Two fermions and an impurity in a one-dimensional trap

Two identical fermions A of mass 1 and an atom B of mass 3 move on a continuous line, each in a harmonic trap with ħ = ω = 1. Pairs repel by gδ(x − x′), with g(AB) = 1. E is the third level of even parity of the internal motion, without the centre of mass's ½.

Bounds are rounded outwards (lower ones down, upper ones up). Gaps come from the printed numbers.

In mass-scaled coordinates this is a plane oscillator, where a pair of reduced mass μ makes a δ line of strength γ = g√μ: 1√(3/4) = 0.86603 for AB. Each ordering fills a wedge of angle φ, with cos²φ = (1/2) × (3/4)/1² = 3/8 (52.24°) for AAB and cos²φ = (3/4) × (3/4)/3² = 1/16 (75.52°) for ABA. Free levels are 3, 5, 5, 7, 7, 7, 9, 9, …, and hard cores on all three pairs give 3 + 180°/52.24° in AAB, so 5 ≤ E ≤ 6.446.

In the free states with (3, 1) and (1, 3) quanta along and across AA, √π V = 2 × 0.86603 × [[0.3131, 0.2582], [0.2582, 0.4596]] ≈ [[0.542, 0.447], [0.447, 0.796]], with eigenvalues 0.204 and 1.134, so first order estimates 5 + 1.134/√π = 5.640.

Weinstein weakens each line by letting it act on only n Hermite modes. With G their free resolvent, each negative eigenvalue of 1/γ + G(ε) is a level lifted above ε. Take ε = 5.15 and the mode exp(−x²/2), which leaves 4.65 for the motion across. On one line G = Γ(−2.075)/2Γ(−1.575) = −1.3620. Between lines √π G = Σⱼ C(2j, j) 4⁻ʲ cos²ʲφ/(2j + 1 − ε):
AB and the other AB: −1/4.15 − (1/32)/2.15 − (3/2048)/0.15 + 7.63×10⁻⁵/1.85 + 4.17×10⁻⁶/3.85 + …, so the whole series gives G = −0.1496.
On the normalized difference of the AB modes, 1/γ + G = 1.1547 − 1.3620 + 0.1496 ≈ −0.058. Of three free levels under 5.15, two can stay, so E ≥ 5.15. At 5.2, 0.300 lifts zero of three, too few.

Rayleigh–Ritz with polynomials in each wedge's polar coordinates gives upper bounds. Gaps are relative to the shift from 5, about 0.488.
n | trial functions | lower | upper | gap | time
1 | hard cores | 5.15 | 6.45 | 266% | 40 ms
2 | hard cores | 5.18 | 6.45 | 260% | 40 ms
4 | 36 | 5.4883 | 5.4899 | 0.33% | 50 ms
8 | 78 | 5.4884712 | 5.4884737 | 0.00051% | 60 ms
16 | 170 | 5.48847340 | 5.48847355 | 3.1×10⁻⁵% | 0.10 s
So 5.48847340 ≤ E ≤ 5.48847355.

The same methods enclose the other low levels of this symmetry.
level | free | bounds (lower at n = 8) | all cores hard
lowest | 3 | [3.524694, 3.524696] | 1 + 180°/52.24° ≈ 4.446 in AAB
second | 5 | [5.116593, 5.116594] | 1 + 360°/75.52° ≈ 5.767 in ABA
fourth | 7 | [7.098651, 7.098652] | 3 + 360°/75.52° ≈ 7.767 in ABA
fifth | 7 | [7.211111, 7.211112] | 1 + 360°/52.24° ≈ 7.891 in AAB
sixth | 7 | [7.463094, 7.463102] | 5 + 180°/52.24° ≈ 8.446 in AAB

Scaling all couplings:
g(AB) | lower at n = 16 | upper
0.1 | 5.0622060 | 5.0622061
0.5 | 5.2785669 | 5.2785671
2 | 5.7696585 | 5.7696591
10 | 6.2821866 | 6.2821882